Lowest level of a polyomino of 19 squares with free and repulsive walls

· · A B C D ·
E F G H I J K
L M N O P Q ·
· R · · S · ·

In the union of these 19 unit squares, a particle has the energy ∫|∇ψ|² + ∮αψ², so that ∂ψ/∂n + αψ = 0 on the boundary. Here α = 0.5 along the left of R, the right of Q and the right of D; and α = 0 (free, or Neumann) on every other wall. Bound the lowest eigenvalue λ, in the continuum. Then bound the probabilities of some well-occupied squares.

Bounds, including those on probabilities, are rounded outwards (lower ones down, upper ones up). Gaps and the probabilities' ranges come from the printed bounds.

A constant ψ gives λ ≤ (0.5×3)/19 = 3/38. Along a straight run of squares, the energy per unit probability is at least the lowest level of an interval with the same length and end coefficients.

direction | runs | length | α at the ends | level ≥
along x | ABCD | 4 | 0, 0.5 | 0.0724
along x | EFGHIJK | 7 | 0, 0 | 0
along x | LMNOPQ | 6 | 0, 0.5 | 0.0394
along x | R | 1 | 0, 0.5 | 0.4267
along x | S | 1 | 0, 0 | 0
along y | AGN, BHO, DJQ, FMR | 3 | 0, 0 | 0
along y | CIPS | 4 | 0, 0 | 0
along y | EL | 2 | 0, 0 | 0
along y | K | 1 | 0, 0 | 0

No square's two runs are cheaper than E's, so slicing gives only λ ≥ 0.

From above, try a piecewise bilinear ψ with these corner values:

 ·  · 20 20 18 16 11  ·
20 20 20 19 18 16 13 14
19 19 19 19 18 16 13 14
19 16 18 19 18 17 11  ·
 · 12 16  · 18 18  ·  ·

Summed over A to S, ∫|∇ψ|² = (4 + 16 + 24 + 106 + 6 + 6 + 4 + 6 + 24 + 54 + 6 + 36 + 34 + 4 + 6 + 16 + 132 + 112 + 4)/6 = 100 and ∫ψ² = (14044 + 12664 + 10416 + 7108 + 13692 + 13692 + 13342 + 12324 + 10416 + 7596 + 6564 + 12006 + 11680 + 12658 + 12324 + 10720 + 7374 + 8704 + 11344)/36 = 17389/3. The integral of ψ² is 486 where α = 0.5. So λ ≤ 1029/17389 ≤ 0.05918.

Hersch's method gives each shared edge its own number p, and adds p∫ψ² over that edge to the energy on one side and −p∫ψ² on the other, which changes nothing in total. Each square then separates into intervals with these Robin coefficients at their ends (α at walls), and λ is at least the lowest square's level. The table gives each interval's two coefficients and its ground state, with rounded constants and coordinates measured within the square, and adds up the exact levels, each rounded down.

square | x ends: ground state | y ends: ground state | level ≥
A | (0, 0.046): cos(0.213x) | (0.008, 0): cos(0.0893(1−y)) | 0.0453 + 0.0079 = 0.0532
B | (−0.046, 0.099): cos(0.218x + 0.21) | (0.006, 0): cos(0.0774(1−y)) | 0.0476 + 0.0059 = 0.0535
C | (−0.099, 0.173): cos(0.236x + 0.40) | (−0.002, 0): cosh(0.0447(1−y)) | 0.0554 − 0.0021 = 0.0533
D | (−0.173, 0.5): cos(0.465x + 0.36) | (−0.155, 0): cosh(0.404(1−y)) | 0.2165 − 0.1634 = 0.0531
E | (0, 0.007): cos(0.0836x) | (0.047, 0): cos(0.215(1−y)) | 0.0069 + 0.0462 = 0.0531
F | (−0.007, 0.012): cos(0.0701x + 0.10) | (0.049, 0): cos(0.220(1−y)) | 0.0049 + 0.0482 = 0.0531
G | (−0.012, 0.031): cos(0.136x + 0.088) | (0.043, −0.008): cos(0.185y − 0.23) | 0.0185 + 0.0342 = 0.0527
H | (−0.031, 0.094): cos(0.243x + 0.13) | (0, −0.006): cosh(0.0775y) | 0.0588 − 0.0061 = 0.0527
I | (−0.094, 0.171): cos(0.244x + 0.37) | (−0.008, 0.002): cosh(0.0776(1−y) + 0.026) | 0.0593 − 0.0061 = 0.0532
J | (−0.171, −0.054): cosh(0.483(1−x) − 0.11) | (0.138, 0.155): cos(0.535y − 0.25) | −0.2330 + 0.2859 = 0.0529
K | (0.054, 0): cos(0.230(1−x)) | (0, 0): 1 | 0.0530
L | (0, 0.104): cos(0.317x) | (0, −0.047): cosh(0.219y) | 0.1004 − 0.0478 = 0.0526
M | (−0.104, −0.084): cosh(0.437(1−x) − 0.19) | (0.333, −0.049): cos(0.494y − 0.59) | −0.1911 + 0.2441 = 0.0530
N | (0.084, 0.015): cos(0.312x − 0.26) | (0, −0.043): cosh(0.209y) | 0.0970 − 0.0437 = 0.0533
O | (−0.015, 0.07): cos(0.230x + 0.065) | (0, 0): 1 | 0.0529
P | (−0.07, 0.187): cos(0.316x + 0.22) | (−0.054, 0.008): cosh(0.217(1−y) + 0.037) | 0.0999 − 0.0472 = 0.0527
Q | (−0.187, 0.5): cos(0.446x + 0.40) | (0, −0.138): cosh(0.380y) | 0.1985 − 0.1446 = 0.0539
R | (0.5, 0): cos(0.653(1−x)) | (0, −0.333): cosh(0.611y) | 0.4267 − 0.3735 = 0.0532
S | (0, 0): 1 | (0, 0.054): cos(0.230y) | 0.0530

Hence λ ≥ 0.0526, set by L. Subdividing tightens this. Each row below uses the optimal p on its grid for the lower bound, and Rayleigh–Ritz with piecewise biquadratic functions for the upper one. Graded parts grow as 1:3:5:… from both ends.

parts per side | numbers p | functions | lower | upper | gap/upper | time
1 | 26 | 101 | 0.0531 | 0.0558 | 4.8% | 8 ms
2 equal | 128 | 353 | 0.0542 | 0.0555 | 2.3% | 20 ms
4 graded | 560 | 1313 | 0.05498 | 0.05532 | 0.61% | 60 ms
8 graded | 2336 | 5057 | 0.055194 | 0.055282 | 0.16% | 0.2 s
16 graded | 9536 | 19841 | 0.055253 | 0.055277 | 0.043% | 1.2 s

Add a potential ±v where the ground state has probability P. As a trial state it gives λ(±v) ≤ λ ± vP, so with λ ≤ 0.055277, Hersch's lower bounds on λ(+v) and λ(−v) confine P.

place | v | λ(+v) ≥ | λ(−v) ≥ | proved range of P | best trial state
A | 0.02 | 0.056545 | 0.053905 | 6.3% to 6.9% | 6.6%
E | 0.02 | 0.056530 | 0.053900 | 6.2% to 6.9% | 6.6%
F | 0.05 | 0.058413 | 0.051921 | 6.2% to 6.8% | 6.5%
G | 0.05 | 0.058419 | 0.051986 | 6.2% to 6.6% | 6.4%